First hole band in a continuum model of twisted bilayer MoTe₂ at 2°, with a 20 meV bias

Take a moiré period of 10.1 nm and a mass of 0.6 mₑ, rounded so that a wave p = (h, j), in reciprocal vectors 60° apart, costs 33|p|² = 33(h² + hj + j²) meV. Summing over g = (1, 0), (−1, 1), (0, −1), and with illustrative couplings, one valley's holes see −42 Σ cos(g·r + 145°) + 10 in layer 1 and −42 Σ cos(g·r − 145°) − 10 in layer 2. Tunnelling out of layer 2 multiplies by −24 Σ exp(iq·r), over q = (−1/3, −1/3), (2/3, −1/3), (−1/3, 2/3). Bloch vector k has p = k + G + K in layer 1 and k + G − K in layer 2, with K = (1/3, 1/3). G is any reciprocal vector. With bands E₁(k) ≤ E₂(k) ≤ …, bound the first one's width W and the gap Δ = min E₂ − max E₁, and test whether the band is topological.

Bounds not marked as approximate are rounded outwards (lower ones down, upper ones up), scaled squared distances up and margins down. Percentages and bounds on W and Δ come from the printed numbers.

The potential is at least −124.2 and the tunnelling at most 72 in norm, so H ≥ 33|p|² − 196.2. Using that on the waves beyond a cutoff, in the Schur complement, gives a lower matrix to set against Ritz's. At Γ and ±K, combine each wave with its turns by 120°, which takes (1, 0) to (−1, 1), and by 240°, weighted by 1, ωᵐ and ω²ᵐ, with ω = exp(2πi/3). H conserves this rotation index m, and the waves with |p|² ≤ 1/3 give these small matrices:

k | m | layer: diagonal entry | size of coupling | lowest level ≤ | with more waves
Γ | 0 | 1: 11 + 10 − 42 cos 145° ≈ 55.404; 2: 11 − 10 − 42 cos 145° ≈ 35.404 | 48 | −3.626 | [−26.524, −26.523]
Γ | 1 | 1: 11 + 10 − 42 cos 265° ≈ 24.661; 2: 11 − 10 − 42 cos 265° ≈ 4.661 | 24 | −11.339 | [−35.469, −35.468]
Γ | 2 | 1: 11 + 10 − 42 cos 25° ≈ −17.0649; 2: 11 − 10 − 42 cos 25° ≈ −37.0649 | 24 | −53.064 | [−71.145, −71.144]
K | 0 | 1: 11 + 10 − 42 cos 145° ≈ 55.404; 2: −10 | 24√3 | −30.188 | [−71.202, −71.201]
K | 1 | 1: 11 + 10 − 42 cos 25° ≈ −17.0649 | – | −17.064 | [−52.619, −52.618]
K | 2 | 1: 11 + 10 − 42 cos 265° ≈ 24.661 | – | 24.661 | [−30.950, −30.949]
−K | 0 | 1: 10; 2: 11 − 10 − 42 cos 145° ≈ 35.404 | 24√3 | −20.764 | [−53.733, −53.732]
−K | 1 | 2: 11 − 10 − 42 cos 25° ≈ −37.0649 | – | −37.064 | [−70.837, −70.836]
−K | 2 | 2: 11 − 10 − 42 cos 265° ≈ 4.661 | – | 4.661 | [−31.155, −31.154]

In the whole zone |k| ≤ 1/√3, and one lower matrix serves for all levels below −50 if the omitted waves lie higher:

waves | omitted waves at least | upper − lower for E₁ and E₂ at the corners
24 | 33(√(13/3) − 1/√3)² − 196.2 ≈ −122 | no bound
42 | 33(√(19/3) − 1/√3)² − 196.2 ≈ −72 | no bound
72 | 33(√(31/3) − 1/√3)² − 196.2 ≈ 33 | up to about 0.17
108 | 33(√(49/3) − 1/√3)² − 196.2 ≈ 200 | up to about 0.0014
180 | 33(√(76/3) − 1/√3)² − 196.2 ≈ 459 | up to about 1.6×10⁻⁶

The rotations and a mirror with complex conjugation leave 1/6 of the zone, a triangle with corners Γ = (0, 0), K′ = (2/3, −1/3) and K = (1/3, 1/3) (K′ is equivalent to −K). Cut it into cells, and let μ ≤ E₁ be the lower matrix's least eigenvalue. For any point c, μ − 33|k − c|² is concave in k, so its least value at the corners bounds the whole cell. With rounded entries, four triangles give E₁ ≥ −73.184:

corners | μ there | c | 33 × squared distance to c | least difference
Γ, (1/3, −1/6), (1/6, 1/6) | −71.145, −71.018, −71.137 | (0.16, 0.01) | 0.901, 1.011, 0.846 | −72.046
(1/6, 1/6), (1/3, −1/6), K | −71.137, −71.018, −71.202 | (0.33, 0.09) | 0.662, 2.147, 1.982 | −73.184
(1/3, −1/6), (1/2, 0), K | −71.018, −71.037, −71.202 | (0.33, 0.09) | 2.147, 0.717, 1.982 | −73.184
(1/3, −1/6), K′, (1/2, 0) | −71.018, −70.837, −71.037 | (0.49, −0.15) | 0.906, 1.071, 0.796 | −71.924

From above, freeze each cell's lowest state at its centre. Its energy is convex in k, so the corners prove E₁ ≤ −68.798:

corners | frozen state's energy there
Γ, (1/3, −1/6), (1/6, 1/6) | −70.249, −70.141, −70.212
(1/6, 1/6), (1/3, −1/6), K | −70.848, −68.864, −69.085
(1/3, −1/6), (1/2, 0), K | −68.798, −70.733, −69.147
(1/3, −1/6), K′, (1/2, 0) | −70.061, −69.858, −70.072

E₂ is bounded from below like E₁, after adding to the lower matrix a large multiple of the projector on the centre's lowest state, which has rank one. Conversely, E₁ ≤ −71.20143 at K, E₁ ≥ −70.83678 at K′ and E₂ ≤ −53.73291 at K′, so Δ ≤ 17.10387 and W ≥ 0.36465. The slack is the distance to that, as a share of it. Now bisect the worst cell repeatedly, each half keeping its parent's bound if that is better. Here the corner values and distances aren't rounded.

triangles, at most | min E₁ ≥ | max E₁ ≤ | min E₂ ≥ | W ≤ | slack | time
4 | −73.174 | −68.798 | −54.828 | 4.376 | 1100% | 0.8 s
16 | −71.673 | −70.319 | −53.739 | 1.354 | 271% | 3.4 s
64 | −71.246 | −70.823 | −53.733 | 0.423 | 16% | 15 s
256 | −71.20144 | −70.83676 | −53.73292 | 0.36468 | 0.0082% | 39 s

So 0.36465 ≤ W ≤ 0.36468 and 17.10384 ≤ Δ ≤ 17.10387 meV. The band is isolated, with Δ/W ≥ 46, and has m = 2, 0 and 1 at Γ, K and −K. Up to sign, their sum is the Chern number modulo 3, so that is a multiple of 3, perhaps zero.

As the phase varies from its 145°, these are the lowest state's m and the least margin by which it lies below the next:

phase | Γ | K | −K
10° | 0, by 61 | 0, by 61 | 0, by 61
40° | 0, by 53 | 0, by 54 | 0, by 53
70° | 0, by 20 | 0, by 28 | 0, by 22
100° | 2, by 19 | 0, by 19 | 1, by 17
130° | 2, by 19 | 0, by 19 | 1, by 18
160° | 2, by 19 | 0, by 17 | 1, by 14

So bands 1 and 2 touch at Γ and −K between 70 and 100°.